Temple and Schur bounds for Cr₃Gd as a butterfly

Sites 1, 3, 4 are Cr³⁺ (s = 3/2); site 2 is Gd³⁺ (s = 7/2). H = Σ J Sᵢ·Sⱼ over 5 bonds (model values, cm⁻¹):
J = 24 on 1–4
J = 15 on 1–3
J = 1 on 1–2, 2–3, 2–4
Bound E(S), the lowest energy of total spin S, and find the ground state's spin.

Bounds are rounded outwards (lower ones down, upper ones up), and the squared elements w and the terms of Schur's sum are rounded up. Errors and differences come from the printed numbers.

With S(…) summing spins, H is H₀ = 15 S₁·S(3,4) + S(1,3,4)·S₂ plus V = 9 S₁·S₄. If S(3,4) and S(1,3,4) have spins a and b, H₀ has Kambe's levels ε = −7.5 a(a+1) + 7 b(b+1) + 0.5 S(S+1) − 36. Also 9 S₁·S₄ ≥ −9×(3/2)×(3/2 + 1) = −33.75.

By Weyl, a sector's nth level is at least its nth ε − 33.75; ρ is this bound for n = 2. Its first Kambe state has ⟨H⟩ = η ≥ E, where each bond of V adds J × projection factors × the dot product of the groups it joins. V's squared elements w to other states follow from 6j symbols, and only nonzero ones are listed. Temple gives E ≥ η − Σw/(ρ − η) if η < ρ. The Schur complement gives E ≥ L if L < ρ and Σ w/(ε − 33.75 − L) ≤ η − L.

S = 2, 10 multiplets: (a, b) = (3, 3/2) at ε = −96.75, (3, 5/2) at −61.75, (2, 3/2) at −51.75, (1, 3/2) at −21.75, …
  η = −96.75 + 9×(1/2)×(−6) = −123.75, and ρ = −95.5.
  To (2, 3/2) at −51.75: w = 9²×63/80 < 63.79
  Temple: E ≥ −123.75 − 63.79/28.25 ≥ −126.01.
  Schur: L = −125.36 works, as 63.79/39.86 ≤ 1.601 ≤ 1.61.

S = 3, 12 multiplets: (a, b) = (3, 3/2) at ε = −93.75, (2, 1/2) at −69.75, (3, 5/2) at −58.75, (2, 3/2) at −48.75, …
  η = −93.75 + 9×(1/2)×(−6) = −120.75, and ρ = −103.5.
  To (2, 3/2) at −48.75: w = 9²×63/80 < 63.79
  Temple: E ≥ −120.75 − 63.79/17.25 ≥ −124.45.
  Schur: L = −122.36 works, as 63.79/39.86 ≤ 1.601 ≤ 1.61.

S = 4, 12 multiplets: (a, b) = (3, 3/2) at ε = −89.75, (2, 1/2) at −65.75, (3, 5/2) at −54.75, (2, 3/2) at −44.75, …
  η = −89.75 + 9×(1/2)×(−6) = −116.75, and ρ = −99.5.
  To (2, 3/2) at −44.75: w = 9²×63/80 < 63.79
  Temple: E ≥ −116.75 − 63.79/17.25 ≥ −120.45.
  Schur: L = −118.36 works, as 63.79/39.86 ≤ 1.601 ≤ 1.61.

Diagonalization certifies −124.85800 ≤ E(2) ≤ −124.85799. Errors from that upper end, relative to η − E ≈ −123.75 + 124.85799 = 1.10799, with Schur and Ritz keeping the lowest Kambe states exactly:
  Weyl: ≥ −130.5 (509%)
  Temple: ≥ −126.01 (104%)
  1 to 2 states: ≥ −125.36 (45%), ≤ −123.75 (100%)
  3 states: ≥ −124.873 (1.4%), ≤ −124.820 (3.4%)
  5 states: ≥ −124.85853 (0.049%), ≤ −124.8567 (0.12%)
Second-order perturbation theory, −123.75 − 63.79/45 ≈ −125.17, is too low by 28% of η − E.

For other spins Weyl gives E(5) ≥ −118.5 from (3, 3/2), E(1) ≥ −97.5 from (3, 5/2), E(6) ≥ −77.5 from (3, 5/2), and no less for the rest. So S = 2 is lowest, by between −122.36 + 124.85799 = 2.49799 and −120.75 + 124.858 = 4.108 cm⁻¹.